Entropy of a lattice gas with plaquette interactions

Each site of the infinite square lattice is empty (0) or occupied (1). Every 2×2 block has Boltzmann weight 1 with one particle, just a pair along x or just a diagonal pair; and is otherwise forbidden. Bound κ = lim Z^(1/N), where Z sums these weights on a rectangle of N sites with free boundaries. The entropy per site is ln κ.

Bounds are rounded outwards (lower ones down, upper ones up). Gaps and percentages come from the printed numbers.

Let λₙ and μₙ be the growth factors of Z per row on an open strip and on a cylinder, with rows of n sites along x. Building Z column by column instead uses a matrix S that is symmetric, because the weights are mirror symmetric. Rayleigh's principle for S, with half of a strip as trial vector, gives κ^(n−m) ≥ λₙ/λₘ for odd m < n, and tr Sⁿ gives κⁿ ≤ μₙ for even n (Calkin–Wilf).

Each growth factor is the top eigenvalue of a transfer matrix T. Rows equivalent under spatial symmetry form one class. Entry (i, j) sums the weights of all rows of class j that can follow one of class i. Rows that are forbidden, or that nothing can follow, are left out.

Strip of 1, on 0, 1: T = [1 1; 1 1], so λ₁ = 2.
Strip of 2, on 00, 01, 11: T = [0 2 1; 1 1 0; 1 0 0] has the characteristic factor x³ − x² − 3x + 1, so λ₂ ≈ 2.1701. Closing it changes nothing, so μ₂ = λ₂.
Strip of 3, on 000, 001, 010, 011, 101, 111: T = [0 0 1 2 1 1; 0 1 1 1 0 0; 1 2 0 0 1 0; 1 1 0 0 0 0; 1 0 1 0 0 0; 1 0 0 0 0 0] maps (34, 25, 34, 19, 22, 11) to (105, 78, 106, 59, 68, 34), so 105/34 ≤ λ₃ ≤ 78/25. Numerically, λ₃ ≈ 3.1062.
Cylinder of 3, on 000, 001, 011, 111: T = [0 0 3 1; 0 2 1 0; 1 1 0 0; 1 0 0 0] has the characteristic factor x⁴ − 2x³ − 5x² + 8x + 1, so μ₃ ≈ 2.7045.
Strip of 4, on 0000, 0001, 0010, 0011, 0101, 0110, 0111, 1001, 1011, 1111: T = [0 0 0 0 2 1 2 0 2 1; 0 0 1 1 1 1 1 0 0 0; 0 1 1 1 1 0 0 1 1 0; 0 1 1 1 0 0 0 0 0 0; 1 1 1 0 1 0 0 0 0 0; 1 2 0 0 0 0 0 1 0 0; 1 1 0 0 0 0 0 0 0 0; 0 0 2 0 0 1 0 0 0 0; 1 0 1 0 0 0 0 0 0 0; 1 0 0 0 0 0 0 0 0 0] maps (31, 25, 30, 16, 26, 23, 13, 19, 14, 7) to (136, 108, 130, 71, 112, 100, 56, 83, 61, 31), so 112/26 ≤ λ₄ ≤ 71/16. Numerically, λ₄ ≈ 4.3442.
Cylinder of 4, on 0000, 0001, 0011, 0101, 0111, 1111: T = [0 0 0 2 4 1; 0 1 2 1 1 0; 0 2 1 0 0 0; 1 2 0 1 0 0; 1 1 0 0 0 0; 1 0 0 0 0 0] maps (36, 31, 21, 33, 17, 9) to (143, 123, 83, 131, 67, 36), so 67/17 ≤ μ₄ ≤ 36/9. Numerically, μ₄ ≈ 3.9634.
Cylinder of 6, on 000000, 000001, 000011, 000101, 000111, 001001, 001011, 001111, 010101, 010111, 011011, 011111, 111111: T = [0 0 0 0 0 0 0 0 2 6 3 6 1; 0 0 0 1 1 0 4 2 1 2 1 1 0; 0 0 1 2 2 0 2 1 0 0 0 0 0; 0 1 2 1 1 1 2 0 1 1 0 0 0; 0 1 2 1 1 0 0 0 0 0 0 0 0; 0 0 0 2 0 2 4 0 0 0 1 0 0; 0 2 1 1 0 1 1 0 0 0 0 0 0; 0 2 1 0 0 0 0 0 0 0 0 0 0; 1 3 0 3 0 0 0 0 1 0 0 0 0; 1 2 0 1 0 0 0 0 0 0 0 0 0; 1 2 0 0 0 1 0 0 0 0 0 0 0; 1 1 0 0 0 0 0 0 0 0 0 0 0; 1 0 0 0 0 0 0 0 0 0 0 0 0] maps (54, 49, 34, 49, 24, 44, 33, 17, 51, 26, 25, 13, 7) to (418, 380, 263, 377, 190, 343, 258, 132, 399, 201, 196, 103, 54), so 377/49 ≤ μ₆ ≤ 103/13. Numerically, μ₆ ≈ 7.7710.

Each eigenvalue lies between a Rayleigh quotient and the largest ratio (Tv)ᵢ/vᵢ of a positive vector (Collatz–Wielandt), and what follows uses those enclosures unrounded, or the exact values. The table skips some odd n, takes the best m, and gives the least gap so far in ln κ over the entropy, Δ ≈ 0.342 per site.
n | m | κ ≥ | κ ≤ | gap/Δ | time
2 | 1 | 1.0850 | 1.4732 | 89% | <0.01 s
3 | 1 | 1.2462 | – | 49% | <0.01 s
4 | 3 | 1.3985 | 1.4110 | 2.6% | <0.01 s
5 | 3 | 1.4043 | – | 1.4% | <0.01 s
6 | 5 | 1.4060 | 1.4074 | 0.29% | <0.01 s
8 | 7 | 1.40694 | 1.40712 | 0.037% | <0.01 s
10 | 9 | 1.407068 | 1.407089 | 0.0044% | 0.03 s
12 | 11 | 1.4070836 | 1.4070861 | 0.00052% | 0.05 s
14 | 13 | 1.40708549 | 1.40708580 | 6.4×10⁻⁵% | 0.2 s
16 | 15 | 1.407085732 | 1.407085771 | 8.1×10⁻⁶% | 1 s

Parity matters here: λ₃/λ₂ = 1.431 exceeds κ and μ₃^(1/3) = 1.393 is below κ. In ln κ, the row n = 4 lies 1.8% of Δ below the best lower bound and 0.81% above the best upper one, whereas the naive λ₄^(1/4) = 1.444 lies 7.6% above the upper. Strips and cylinders with rows along y give 1.4064 ≤ κ ≤ 1.4102 up to n = 10.

Altogether 0.341520708 ≤ ln κ ≤ 0.341520737. Averaging each interaction independently, like Pauling, gives κ ≈ 2 × 1/2 = 1.0000, whose logarithm lies 99.9% of Δ below the lower bound.